Positive kernels for the spin-½ chain with Ising couplings (1/r)(1/2)^(r − 1) and a transverse field

Each site n ∈ ℤ has a spin Sₙ of length ½ (ħ = 1), and

H = Σₙ Σᵣ J(r) SˣₙSˣₙ₊ᵣ + Σₙ [−0.75 Sᶻₙ],

with J(r) = (1/r)(1/2)^(r − 1) for every r ≥ 1. Bound the ground-state energy per site, e, with no cut-off on the range.

Bounds are rounded outwards (lower ones down, upper ones up), and each term of a lower bound, such as the self-energy, is rounded down. Gaps and percentages come from the printed numbers.

For a block of ℓ adjacent spins with total spin T, let Q(ℓ) = (Tˣ)² ≥ 0. Summed over positions, it holds each pair at distance r < ℓ with weight 2(ℓ − r), and each (Sˣₙ)² with weight ℓ. Since J = 1, 1/4, 1/12, 1/32, 1/80, 1/192, … is convex, the numbers a(ℓ) = [J(ℓ − 1) − 2J(ℓ) + J(ℓ + 1)]/2 are positive: a(4) = 1/60, a(5) = 11/1920, a(6) ≈ 0.00216, a(7) ≈ 0.000860, …. Per site, the sum of a(ℓ)Q(ℓ) over ℓ ≥ 4 is ½G(0) (Sˣₙ)² + Σᵣ G(r) SˣₙSˣₙ₊ᵣ, where G equals J for r ≥ 3 and continues inwards along a straight line, G(2) = 13/96, G(1) = 3/16 and G(0) = 23/96. G is called a positive kernel because this operator is nonnegative. Odd blocks have half-integer spin and Q ≥ 1/4, so it is even at least (1/4)[a(5) + a(7) + …] ≥ 0.0016.

Taking that operator out of H leaves J − G = 13/16 at r = 1 and 11/96 at r = 2, the short-range terms, and the self-energy −(23/192) (Sˣₙ)² = −23/768. Apart from that constant, this is the sum of the translates of

K = (13/32) (Sˣ₁Sˣ₂ + Sˣ₂Sˣ₃) + (11/96) Sˣ₁Sˣ₃ − (1/4) (Sᶻ₁ + Sᶻ₂ + Sᶻ₃),

and so at least K's lowest level per site. The sectors of K begin at −0.41162 for even parity of the number of steps down from all spins up and −0.265 for odd. So e ≥ −0.4117 − 0.03 + 0.0016 = −0.4401.

A matrix-product state of bond dimension 16, with blocks of over 49 spins bounded piecewise by Cauchy–Schwarz, gives e ≤ −0.41141. It has ⟨Q(4)⟩ = 0.62, ⟨Q(5)⟩ = 0.76, ⟨Q(6)⟩ = 0.88, ⟨Q(7)⟩ = 1.01 and ⟨Q(12)⟩ = 1.66. Its Σ a(ℓ)[⟨Q(ℓ)⟩ − min Q(ℓ)] over 4 ≤ ℓ ≤ 49 is 0.0166, which is 58% of the gap from −0.41141 down to −0.4401.

Using only blocks with ℓ ≥ 6 gives G(0), …, G(4) ≈ 0.0490, 0.0417, 0.0344, 0.0271, 0.01979, so J − G ≈ 0.9583, 0.2156, 0.0562, 0.0115. Sharing each remaining term unevenly among its copies on five spins gives

K = 0.15 Sˣ₁Sˣ₂ + 0.32915 Sˣ₂Sˣ₃ + 0.32915 Sˣ₃Sˣ₄ + 0.15 Sˣ₄Sˣ₅ + 0.05 Sˣ₁Sˣ₃ + 0.1156 Sˣ₂Sˣ₄ + 0.05 Sˣ₃Sˣ₅ + 0.0281 Sˣ₁Sˣ₄ + 0.0281 Sˣ₂Sˣ₅ + 0.0115 Sˣ₁Sˣ₅ − 0.25 Sᶻ₂ − 0.25 Sᶻ₃ − 0.25 Sᶻ₄.

The sectors of K begin at −0.4097 for even parity and −0.4097 for odd. So e ≥ −0.4097 − 0.0062 (self-energy) + 0.0002 (odd blocks) − 0.0001 (rounding of the couplings) = −0.4158.

Below, couplings that fit in a cluster are bounded by minimizing over density matrices with equal left and right marginals. The longer ones are each set to their least value, −0.25 J(r), or absorbed in a kernel that equals J at those distances. It is the straight line, or an optimized one that may hold any squares of weighted sums of 25 adjacent spins and reweight the odd blocks. A gap is the distance to −0.41141 as a fraction of |e| ≈ 0.41141.

spins | ΣJ beyond the cluster | bond by bond | gap | straight line | gap | optimized | gap | its time
3 | 0.14 | −0.453 | 10% | −0.430 | 4.5% | −0.426 | 3.5% | 0.1 s
4 | 0.053 | −0.429 | 4.3% | −0.4192 | 1.9% | −0.4183 | 1.7% | 0.1 s
5 | 0.022 | −0.4182 | 1.7% | −0.4150 | 0.87% | −0.4140 | 0.63% | 0.1 s
6 | 0.0092 | −0.4144 | 0.73% | −0.4131 | 0.41% | −0.4127 | 0.31% | 0.2 s
7 | 0.0040 | −0.4127 | 0.31% | −0.41222 | 0.20% | −0.41192 | 0.12% | 1 s

Altogether −0.41192 ≤ e ≤ −0.41141. The lower bound comes from the table's optimized entry for seven spins, by a separate certificate that is not printed. On seven spins the optimized kernel leaves a gap of 0.00051, 2.5 times smaller than the 0.00129 from bounding far bonds one by one. The kernels there, and the uncertified means of SˣₙSˣₙ₊ᵣ, are:

r | J | straight-line G | optimized G | mean with the optimized G | in the trial state
0 | – | 0.0110 | 0.0052 | – | –
1 | 1.0 | 0.0098 | 0.0036 | −0.071 | −0.071
2 | 0.25 | 0.0085 | 0.0017 | 0.015 | 0.016
3 | 0.083 | 0.0073 | 0.0011 | −0.005 | −0.007
4 | 0.031 | 0.0060 | 0.0010 | −0.005 | 0.002
5 | 0.013 | 0.0047 | 0.0015 | 0.015 | −0.001
6 | 0.0052 | 0.0035 | 0.0024 | −0.071 | 0.0003